Cutting a 12-site piece of the triangular lattice into fragments: lower bounds in the Hubbard model

The sites, with one orbital each, lie on a triangular grid:

                   1   2
 3   4   5   6   7   8
   9      10  11
                12

The 17 nearest-neighbour bonds are 1–2, 3–4–5–6–7–8, 10–11–12, 1–7, 1–8, 2–8, 3–9, 4–9, 5–10, 6–10, 6–11 and 7–11. The Hamiltonian is H = −t Σ hᵢⱼ + U Σ nᵢ↑nᵢ↓, where hᵢⱼ = Σσ (c†ᵢσ cⱼσ + h.c.) hops along a bond. Here t = 1 and U = 4, so energies are in units of t.

We bound E₀, the lowest energy of this finite lattice model with 12 electrons, using interacting pieces of at most five sites.

Bounds are rounded outwards (lower ones down, upper ones up, after a tiny safety margin that can shift even round values), unless marked “about”. Gaps and percentages come from the printed numbers.

From above, the best determinant found, with Sᶻ = 1, gives −6.075 and a Lanczos vector of spin 0 over 853,776 determinants gives E₀ ≤ −7.423, with a hopping energy of −12.5. For a lower bound, put xᵢ = nᵢ − 1 and qᵢ = xᵢ²/2. Since Σxᵢ = 0, the on-site terms equal 4Σqᵢ, and any multiple μΣxᵢ can be subtracted. If H is cut into pieces, E₀ is at least the sum of their lowest eigenvalues, each taken over all electron numbers N and spins S (Anderson's bound).

Start with the bonds. Each term is shared equally among those of the 17 pieces that contain it. Here μ = 0. Like pieces share a row.

piece | how many | N, S | energy ≥
−h₁₂ + (4/3)q₁ + 2q₂ | 4 | 2, 0 | −1.3334
−h₁₇ + (4/3)q₁ + q₇ | 5 | 2, 0 | −1.5001
−h₁₈ + (4/3)(q₁ + q₈) | 3 | 2, 0 | −1.4416
−h₃₉ + 2(q₃ + q₉) | 1 | 2, 0 | −1.2361
−h₆₇ + q₆ + q₇ | 3 | 2, 0 | −1.5616
−h₁₁,₁₂ + q₁₁ + 4q₁₂ | 1 | 2, 0 | −1.1085

So E₀ ≥ −4×1.3334 − 5×1.5001 − 3×1.4416 − 1.2361 − 3×1.5616 − 1.1085 = −24.1883. The pieces' ground states disagree: ⟨q₁₁⟩ is 0.117 in {11, 12} but 0.189 in {7, 11} (the symmetry-averaged trial state has 0.123). Moving a little of a term to the piece where it contributes the higher energy raises the sum.

The next table tunes the shares, then adds a free-electron piece that spans the whole graph (its minimum is −Σ|one-electron levels|), and then lets overlapping pieces trade terms Sᵢ·Sⱼ, xᵢxⱼ and longer hops that cancel in the sum. Each entry has its own tuned μ. A piece that lies inside a larger one is dropped.

pieces | how many | sites in each | equal | tuned | free piece | trades | gap/hopping energy | seconds
bonds | 17 | 2 | −24.19 | −24.06 | −13.85 | −13.85 | 51% | 2.6
stars (a site and its neighbours) | 6 | 4–5 | −9.50 | −8.43 | −8.43 | −8.24 | 6.5% | 5.9
connected triples | 24 | 3 | −14.29 | −11.07 | −10.52 | −10.31 | 23% | 6.9
connected sets of four | 36 | 4 | −15.11 | −8.90 | −8.90 | −8.63 | 9.7% | 25

For the stars, the three steps remove 52%, 0% and 9% of the equal shares' gap. Without the free piece, the tuned bonds do worse than simply dropping U, which gives about −16.54.

Here is a whole certificate on the stars, with the shares from the column “tuned” rounded. Here μ = 0.36. A piece's slack is its mean in the trial state less its bound.

piece | copies | N, S | energy ≥ | slack
−(h₁₂ + h₂₈) − 0.69(h₁₇ + h₇₈) − 0.95h₁₈ + 3.68(q₁ + q₈) + 4q₂ + 0.04q₇ − 0.33(x₁ + x₈) − 0.36x₂ − 0.21x₇ | 1 | 4, 0 | −2.021 | 0.139
−0.31(h₁₇ + h₇₈) − 0.05h₁₈ − 0.34h₆₇ − 0.03h₆,₁₁ − 0.23h₇,₁₁ + 0.32(q₁ + q₈) + 0.21q₆ + 2.62q₇ + 0.03q₁₁ − 0.03(x₁ + x₈) − 0.02(x₆ + x₇ + x₁₁) | 1 | 6, 1 | −0.633 | 0.179
−(h₃₄ + h₃₉ + h₄₉) − 0.23h₄₅ + 4(q₃ + q₉) + 2.64q₄ − 0.1q₅ − 0.36(x₃ + x₉) − 0.43x₄ + 0.07x₅ | 1 | 3, 1/2 | −1.568 | 0.082
−0.77h₄₅ − 0.57h₅₆ − 0.67h₅,₁₀ − 0.19h₆,₁₀ + 1.36q₄ + 3.51q₅ + 0.08q₆ + 0.97q₁₀ + 0.07x₄ − 0.36x₅ − 0.13x₆ − 0.1x₁₀ | 1 | 4, 1 | −1.367 | 0.219
−0.43(h₅₆ + h₁₀,₁₁) − 0.33h₅,₁₀ − 0.48h₆₇ − 0.64h₆,₁₀ − 0.37h₆,₁₁ − 0.18h₇,₁₁ + 0.59q₅ + 3.01q₆ + 0.97q₇ + 2.63q₁₀ + 0.51q₁₁ − 0.07x₅ − 0.19x₆ − 0.02x₇ − 0.18x₁₀ − 0.13x₁₁ | 1 | 5, 1/2 | −1.215 | 0.282
−0.18h₆₇ − 0.17h₆,₁₀ − 0.6h₆,₁₁ − 0.59h₇,₁₁ − 0.57h₁₀,₁₁ − h₁₁,₁₂ + 0.7q₆ + 0.37q₇ + 0.4q₁₀ + 3.46q₁₁ + 4q₁₂ − 0.02x₆ − 0.11x₇ − 0.08x₁₀ − 0.21x₁₁ − 0.36x₁₂ | 1 | 5, 1/2 | −1.637 | 0.116

So E₀ ≥ −2.021 − 0.633 − 1.568 − 1.367 − 1.215 − 1.637 = −8.441. The slacks add up to 1.017, which is this certificate's gap up to rounding, and 28% of that lies in the piece on {5, 6, 7, 10, 11}. The best entry in the table of all the cuts gives −8.24 ≤ E₀ ≤ −7.423.